Certified correlations of the spin-½ Heisenberg J₁–J₂–J₃ chain

Each site n ∈ ℤ has a spin Sₙ of length ½ (ħ = 1), and

H = Σₙ [Sₙ·Sₙ₊₁ + 2 Sₙ·Sₙ₊₂ + 0.75 Sₙ·Sₙ₊₃].

Bound the mean of O = Sₙ·Sₙ₊₁, averaged over n, in every ground state, and then other correlations.

Bounds, including those on probabilities, are rounded outwards (lower ones down, upper ones up). Widths and probabilities come from the printed bounds.

The spectrum of O runs from −0.75 to 0.25. A matrix-product state of bond dimension χ = 48 has energy at most U = −0.8969 per site. A ground state of H is a trial state for H + tΣₙO, so if that operator's energy is at least L(t), then t⟨O⟩ ≥ L(t) − U.

For t = 2, that operator is the sum of the translates of

K = 0.71 S₁·S₂ + 0.79 S₂·S₃ + 0.79 S₃·S₄ + 0.71 S₄·S₅ + 0.735 S₁·S₃ + 0.53 S₂·S₄ + 0.735 S₃·S₅ + 0.375 S₁·S₄ + 0.375 S₂·S₅.

The sectors of K begin at −1.186 for total spin ½, −0.471 for 3/2 and 1.4375 for 5/2. So ⟨O⟩ ≥ (−1.186 + 0.8969)/2 ≥ −0.145.

For t = −2, take

K = −0.12 S₁·S₂ − 0.31 S₂·S₃ − 0.14 S₃·S₄ − 0.31 S₄·S₅ − 0.12 S₅·S₆ + 0.47 S₁·S₃ + 0.53 S₂·S₄ + 0.53 S₃·S₅ + 0.47 S₄·S₆ + 0.28 S₁·S₄ + 0.19 S₂·S₅ + 0.28 S₃·S₆.

The sectors of K begin at −1.0844 for total spin 0, −1.0842 for 1, −0.367 for 2 and 0.4375 for 3. So ⟨O⟩ ≤ (−1.085 + 0.8969)/(−2) ≤ 0.095.

Averaged over translations, any state's density matrix on S₁…S₉ has equal marginals on its first and last eight spins. Minimizing the energy over all such matrices, at round values of t picked with hindsight from the optimization below, gives:

t | L(t) | ⟨O⟩
−5 | −1.222 | ≤ 0.066
−2 | −0.997 | ≤ 0.051
−1 | −0.949 | ≤ 0.053
0.5 | −0.944 | ≥ −0.095
1 | −0.958 | ≥ −0.062
2 | −1.142 | ≥ −0.123

With t optimized for each side, and shown rounded, the interval closes as follows. Each row rests on separate certificates, which are not printed. Widths are fractions of the operator's spectral range.

cluster | L(0) | best t (lower, upper) | ⟨O⟩ | width | time
S₁…S₄ | −1.50001 | 2.25, −5.774 | −0.269 to 0.106 | 38% | 0.07 s
S₁…S₅ | −1.072 | 1.646, −3.7 | −0.138 to 0.093 | 23% | 0.08 s
S₁…S₆ | −1.006 | 1.43, −2.6 | −0.102 to 0.075 | 18% | 0.1 s
S₁…S₇ | −1.001 | 1.48, −2.3 | −0.097 to 0.055 | 15% | 0.1 s
S₁…S₈ | −1.001 | 1.48, −2.3 | −0.097 to 0.055 | 15% | 0.2 s
S₁…S₉ | −0.939 | 1.09, −1.49 | −0.061 to 0.044 | 11% | 0.7 s

Without any U, S₁…S₉ allows −0.452 to 0.25; with U = −0.49999 (χ = 1), −0.320 to 0.138; with U = −0.687 (χ = 2), −0.214 to 0.106; with U = −0.864 (χ = 4), −0.089 to 0.065; with U = −0.88 (χ = 8), −0.075 to 0.055.

The same method bounds other means. The last two columns, from the density matrix that gives L(0) and from the trial state, are uncertified.

operator | spectral range | proved on S₁…S₉ | width | at L(0) | trial state
Sₙ·Sₙ₊₁ | 1 | −0.061 to 0.044 | 11% | −0.002 | 0.005
Sₙ·Sₙ₊₂ | 1 | −0.468 to −0.400 | 6.8% | −0.464 | −0.434
Sₙ·Sₙ₊₃ | 1 | −0.180 to 0.052 | 23% | −0.011 | −0.044
Sₙ·Sₙ₊₄ | 1 | 0.123 to 0.244 | 12% | 0.206 | 0.176
Sₙ·Sₙ₊₅ | 1 | −0.068 to 0.195 | 26% | 0.011 | 0.047
Sₙ·Sₙ₊₆ | 1 | −0.346 to −0.041 | 31% | −0.228 | −0.138
Sₙ·Sₙ₊₇ | 1 | −0.415 to 0.118 | 53% | 0.002 | −0.043

These averages over n have consequences. The spins Sₙ and Sₙ₊₂ are entangled for at least some n, as −0.4 < −0.25, the limit for separable states, and form a singlet with mean probability 65.0 to 71.8%. The signs of ⟨Sₙ·Sₙ₊₁⟩, ⟨Sₙ·Sₙ₊₃⟩, ⟨Sₙ·Sₙ₊₅⟩ and ⟨Sₙ·Sₙ₊₇⟩ stay open.